Weighted clusters for the spin-1/2 Heisenberg model on a bond-depleted pyrochlore lattice, J = (1, 1, 1, 1)

Spins 1/2 sit on an infinite pyrochlore lattice with 1/3 of its bonds removed. Its 3D cell has eight sites (A1 to A4, B1, B2, C1, C2), and A2(−1,0,0) is A2 shifted by (−1,0,0) cells. Each cell's 16 bonds form four symmetry classes:
class 1, J₁ = 1: A1–A2, A1–A2(−1,0,0), A3–A4, A3–A4(−1,0,0) (making chains)
class 2, J₂ = 1: A1–C2, A2–C1, A3–C1, A4–C2(0,1,−1) (making three-site paths)
class 3, J₃ = 1: A1–B1, A2–B1(1,−1,0), A3–B2(−1,1,0), A4–B2 (making three-site paths)
class 4, J₄ = 1: A1–B1(0,−1,0), A2–B1, A3–B2, A4–B2(0,1,0) (making three-site paths)
H = Σ J Sᵢ·Sⱼ counts each bond once, with ħ = 1. Bound the ground-state energy per site, e.

Bounds are rounded outwards (lower ones down, upper ones up), and a tiny safety margin can shift even round values. Gaps and percentages come from the printed numbers.

Let c₁, c₂, c₃, c₄ be the means of ⟨S·S⟩ over each class. Then e = 0.5 c₁ + 0.5 c₂ + 0.5 c₃ + 0.5 c₄. Adding angular momenta shows 2c₂ ≥ −1 on a two-arm star (C1, A2, A3) and c₁ + c₃ + c₄ ≥ −3/4 on a triangle (A1, A2, B1). Multiplying by 0.25 and 0.5 and summing gives e ≥ −0.6250.

Any state bounds e from above. These repeat a unit along the given cell vectors, perhaps with commuting or disjoint gates on top, so that interval arithmetic can evaluate them on the infinite lattice.
optimized unit | repeated by | e ≤
eight unentangled spins | (1,0,0) (0,1,0) (0,0,1) | −0.3125 + 10⁻⁶
eight spins with 16 commuting gates exp(−iθSᶻSᶻ), one a bond, in local axes | (1,0,0) (0,1,0) (0,0,1) | −0.4489
one 16-site cluster | (1,0,0) (1,−1,1) (1,−2,0) | −0.4339
one 16-site cluster joined by four 4-site gates | (1,0,0) (1,−1,1) (1,−2,0) | −0.4770

For Anderson's cluster bound, spread one cell's total couplings, 4 for c₁, 4 for c₂, 4 for c₃ and 4 for c₄, over the matching terms in a cluster, to make an operator W. Averaged over its symmetry copies, ⟨W⟩ = 8e in the ground state, so e ≥ λ/8 for its lowest eigenvalue λ. The weights can be tuned, and other terms added with weights that cancel over equivalent places, since neither changes that average. These are five of 46 clusters tried with tuned weights, each the best trade-off of bound and simplicity in its size range, except V, picked as a weaker contrast:
I, A1 with its five neighbours: A1, A2(−1,0,0), B1(0,−1,0), A2, B1, C2
II, A1 with its five neighbours and two further sites: A1, A2(−1,0,0), B1(0,−1,0), A2, B1, C2, C1, A2(−1,1,0)
III, C1 with its two neighbours and eight further sites: C1, A2, A3, A1, A4, B1, B2, A1(1,0,0), A4(−1,0,0), B1(1,−1,0), B2(−1,1,0)
IV, C1 with its two neighbours and ten further sites: C1, A2, A3, A1, A4, B1, B2, A1(1,0,0), A4(−1,0,0), B1(1,−1,0), B2(−1,1,0), A2(−1,1,0), A3(1,−1,0)
V, B1 with its four neighbours and eight further sites: B1, A1, A2(−1,1,0), A2, A1(0,1,0), A1(1,0,0), A2(0,1,0), B1(0,1,0), B1(1,−1,0), C1, C2(0,1,0), A2(−1,0,0), A1(−1,1,0)

The table has certified lower bounds on e, with the number of free weights in brackets. The gap is from a row's best bound to the best trial state's energy, relative to that energy's magnitude, 0.4770.
cluster | sites | bonds by class | equal weights | tuned weights | added pair terms | added four-site terms | gap | seconds
I | 6 | 2+1+2+2 | −0.7501 | −0.5736 (3) | none free | none free | 20% | <0.1
II | 8 | 2+2+3+2 | −0.6841 | −0.5705 (5) | −0.5679 (7) | −0.5673 (10) | 19% | 0.2
III | 11 | 4+2+4+4 | −0.6251 | −0.5382 (3) | none free | none free | 13% | 0.2
IV | 13 | 4+2+6+4 | −0.6825 | −0.5374 (4) | −0.5374 (5) | not run | 13% | 2
V | 13 | 6+2+4+4 | −0.7720 | −0.5656 (4) | −0.5643 (9) | not run | 18% | 3
On IV, tuned weights close 71% of the gap from −0.6825 and added pair terms none. The 11 sites of III beat the 13 of V by 0.0261.

Number the sites of III from 1 to 11. Each row's terms share its weight evenly.
for | terms | equal weight | mean in a ground state of that W | tuned weight
c₁ | 2–4, 3–5 | 2 | 0.000 | 2
c₁ | 2–8, 3–9 | 2 | 0.000 | 2
c₂ | 1–2, 1–3 | 4 | −0.500 | 4
c₃ | 2–10, 3–11 | 2 | 0.000 | 2.91
c₃ | 4–6, 5–7 | 2 | −0.750 | 1.09
c₄ | 2–6, 3–7 | 2 | 0.000 | 2.91
c₄ | 8–10, 9–11 | 2 | −0.750 | 1.09
Equal weights let c₄ be −0.750 on 8–10 but 0.000 on the equivalent 2–6. Tuning gives these two terms the weights 0.55 and 1.5, and both means become −0.319 in a mixture of the tuned W's lowest states. For total Sᶻ = 3/2, 5/2, 7/2, 9/2, 11/2, W's lowest levels are −4.3068, −4.3068, −4.3068, −0.6160, 4.0000, and no other sector goes below the least of them. With these rounded weights, interval Cholesky factorization proves W ≥ −4.3069, so e ≥ −0.5384. The table's −0.5382 comes from a separate certificate, with the weights tuned to seven decimals.

The best lower bound is the table's entry for IV with tuned weights, whose certificate isn't printed. So −0.5374 ≤ e ≤ −0.4770, which is 0.1645 to 0.2249 below the unentangled state's −0.3125.
uncertified mean | optimum of cluster IV | best trial state | difference × coefficient in e
c₁ | −0.0136 | −0.0425 | −0.0145
c₂ | −0.4343 | −0.4355 | −0.0006
c₃ | −0.3005 | −0.2241 | 0.0382
c₄ | −0.3262 | −0.2520 | 0.0371
The last column adds up to 0.0602, which differs from cluster IV's gap of 0.0604 owing to rounding.

Retuning cluster IV, without added terms, at other values of J₃ gives these bounds, beside its uncertified means:
J₃ | e ≥ | c₁ | c₂ | c₃ | c₄
0.25 | −0.5399 | −0.25 | −0.38 | 0.19 | −0.50
0.5 | −0.5177 | −0.21 | −0.39 | 0.12 | −0.50
0.75 | −0.5160 | −0.10 | −0.43 | −0.07 | −0.45
1.25 | −0.5856 | −0.02 | −0.42 | −0.43 | −0.19
1.5 | −0.6420 | −0.04 | −0.42 | −0.46 | −0.13
2 | −0.7609 | −0.07 | −0.42 | −0.48 | −0.07
Used as a trial state at another J₃, the original ground state has energy e + (0.5 c₃)(J₃ − 1), which can't be below that row's bound. Since e ≤ −0.4770, J₃ = 2 gives c₃ ≥ (−0.7609 + 0.4770)/0.5 ≥ −0.568 and J₃ = 0.5 gives c₃ ≤ (−0.5177 + 0.4770)/(−0.25) ≤ 0.163.